Three lower bounds compared for a hindered plane rotor

(a) A plane rotor has H = −d²/dθ² + V with V = cos 2θ, on 2π-periodic functions and in units of its rotational constant. E₀ is its lowest energy among states odd in θ. Bound E₀ by a solvable potential, by a factorization and by Temple's inequality.
(b) As in (a), with V = 4 cos 2θ.

Bounds are rounded outwards (lower ones down, upper ones up), and energy variances are rounded up. Gaps, percentages and ratios of misses come from the rounded numbers as printed.

(a) Writing ψ = f(θ) sin θ turns H into −∇² + V on f, where ∇²f = f″ + 2f′ cot θ, with weight sin²θ, and V gains the constant 1. With c = cos θ ∈ [−1, 1] and the constant 1 included, V = 2c².

Without V, level n is n(n + 2). Since
  V = 2c² ≥ 0
min–max gives E₀ ≥ 0.

For real W(θ), integrating ‖f′ + Wf‖² by parts gives H = A†A + U, with A = d/dθ + W and U = V + div W − W², where div W = W′ + 2W cot θ. As A†A ≥ 0, E₀ ≥ inf U, and a number lies under U if the difference can be written with no negative term. With W = ac sin θ, U = a²c⁴ + (−a² + 4a + 2)c² − a, and inf U is largest near a = −0.468. For W = −(7c/15) sin θ,
  div W = 7/15 − 28c²/15 and W² = 49c²/225 − 49c⁴/225
  U = 49c⁴/225 − 19c²/225 + 7/15
  U − 1031/2250 = 49c⁴/225 − 19c²/225 + 19/2250 = (19/90)(c² − 1/5)² + c⁴/150 ≥ 0
so E₀ ≥ 1031/2250 > 0.45822.

Let E₁ be the next level in this sector. Without V, level n is n(n + 2). Since
  V = 2c² ≥ 0
min–max gives E₁ ≥ 3. If E₁ ≥ ρ, then (H − E₀)(H − ρ) ≥ 0, so a state of mean energy η < ρ and variance σ² gives Temple's bounds η − σ²/(ρ − η) ≤ E₀ ≤ η.

For f = 1 − 5c²/24, Hf = −5c⁴/12 + c²/3 + 5/12. Averaging over the normalized measure, ⟨cⁿ⁺²⟩/⟨cⁿ⟩ = (n + 1)/(n + 4) and odd moments vanish, so ⟨c²⟩ = 1/4, ⟨c⁴⟩ = 1/8, ⟨c⁶⟩ = 5/64 and ⟨c⁸⟩ = 7/128. Then
  ‖f‖² = ⟨25c⁴/576 − 5c²/12 + 1⟩ = 25/4608 − 5/48 + 1 = 4153/4608
  (f, Hf) = ⟨25c⁶/288 − 35c⁴/72 + 71c²/288 + 5/12⟩ = 125/18432 − 35/576 + 71/1152 + 5/12 = 869/2048
  ‖Hf‖² = ⟨25c⁸/144 − 5c⁶/18 − 17c⁴/72 + 5c²/18 + 25/144⟩ = 175/18432 − 25/1152 − 17/576 + 5/72 + 25/144 = 1237/6144
so η = (869/2048)/(4153/4608) = 7821/16612 and σ² = (1237/6144)/(4153/4608) − (7821/16612)² < 0.00174. Thus E₀ ≥ 7821/16612 − 0.00174/(3 − 7821/16612) > 0.47011.

So 0.47011 ≤ E₀ ≤ 0.47081, a gap of 0.048% of the height above the bottom of the well (1.47). Numerically (uncertified) E₀ ≈ 0.470654. On the same scale the lower bounds 0.00000, 0.45822 and 0.47011 miss it by 32%, 0.85% and 0.037%, and the upper by 0.011%. Here Temple's inequality comes 0.012434/0.000544 ≈ 23 times closer than the factorization.

(b) With c = cos θ ∈ [−1, 1] and the constant 1 included, V = 8c² − 3.

Without V, level n is n(n + 2). Since
  V + 3 = 8c² ≥ 0
min–max gives E₀ ≥ −3.

With W = ac sin θ, U = a²c⁴ + (−a² + 4a + 8)c² − a − 3, and inf U is largest near a = −1.57. For W = −(8c/5) sin θ,
  div W = 8/5 − 32c²/5 and W² = 64c²/25 − 64c⁴/25
  U = 64c⁴/25 − 24c²/25 − 7/5
  U + 3/2 = 64c⁴/25 − 24c²/25 + 1/10 = (64/25)(c² − 3/16)² + 1/100 ≥ 0
so E₀ ≥ −3/2 = −1.5.

Without V, level n is n(n + 2). Since
  V + 3 = 8c² ≥ 0
min–max gives E₁ ≥ 3 − 3 = 0.

For f = 1 − 4c²/5 + c⁴/5, (H + 1)f = 8c⁶/5 − 2c⁴ + 4c²/5 − 2/5. Averaging over the normalized measure, ⟨cⁿ⁺²⟩/⟨cⁿ⟩ = (n + 1)/(n + 4) and odd moments vanish, so ⟨c²⟩ = 1/4, ⟨c⁴⟩ = 1/8, ⟨c⁶⟩ = 5/64, ⟨c⁸⟩ = 7/128, ⟨c¹⁰⟩ = 21/512 and ⟨c¹²⟩ = 33/1024. Then
  ‖f‖² = ⟨c⁸/25 − 8c⁶/25 + 26c⁴/25 − 8c²/5 + 1⟩ = 7/3200 − 1/40 + 13/100 − 2/5 + 1 = 2263/3200
  (f, (H + 1)f) = ⟨8c¹⁰/25 − 42c⁸/25 + 84c⁶/25 − 68c⁴/25 + 28c²/25 − 2/5⟩ = 21/1600 − 147/1600 + 21/80 − 17/50 + 7/25 − 2/5 = −221/800
  ‖(H + 1)f‖² = ⟨64c¹²/25 − 32c¹⁰/5 + 164c⁸/25 − 112c⁶/25 + 56c⁴/25 − 16c²/25 + 4/25⟩ = 33/400 − 21/80 + 287/800 − 7/20 + 7/25 − 4/25 + 4/25 = 87/800
so η = −1 + (−221/800)/(2263/3200) = −3147/2263 and σ² = (87/800)/(2263/3200) − (884/2263)² < 0.00119. Thus E₀ ≥ −3147/2263 − 0.00119/(3147/2263) > −1.39149.

So −1.39149 ≤ E₀ ≤ −1.39063, a gap of 0.033% of the height above the bottom of the well (2.61). Numerically (uncertified) E₀ ≈ −1.390677. On the same scale the lower bounds −3.00000, −1.50000 and −1.39149 miss it by 62%, 4.2% and 0.031%, and the upper by 0.0018%. Here Temple's inequality comes 0.109323/0.000813 ≈ 134 times closer than the factorization.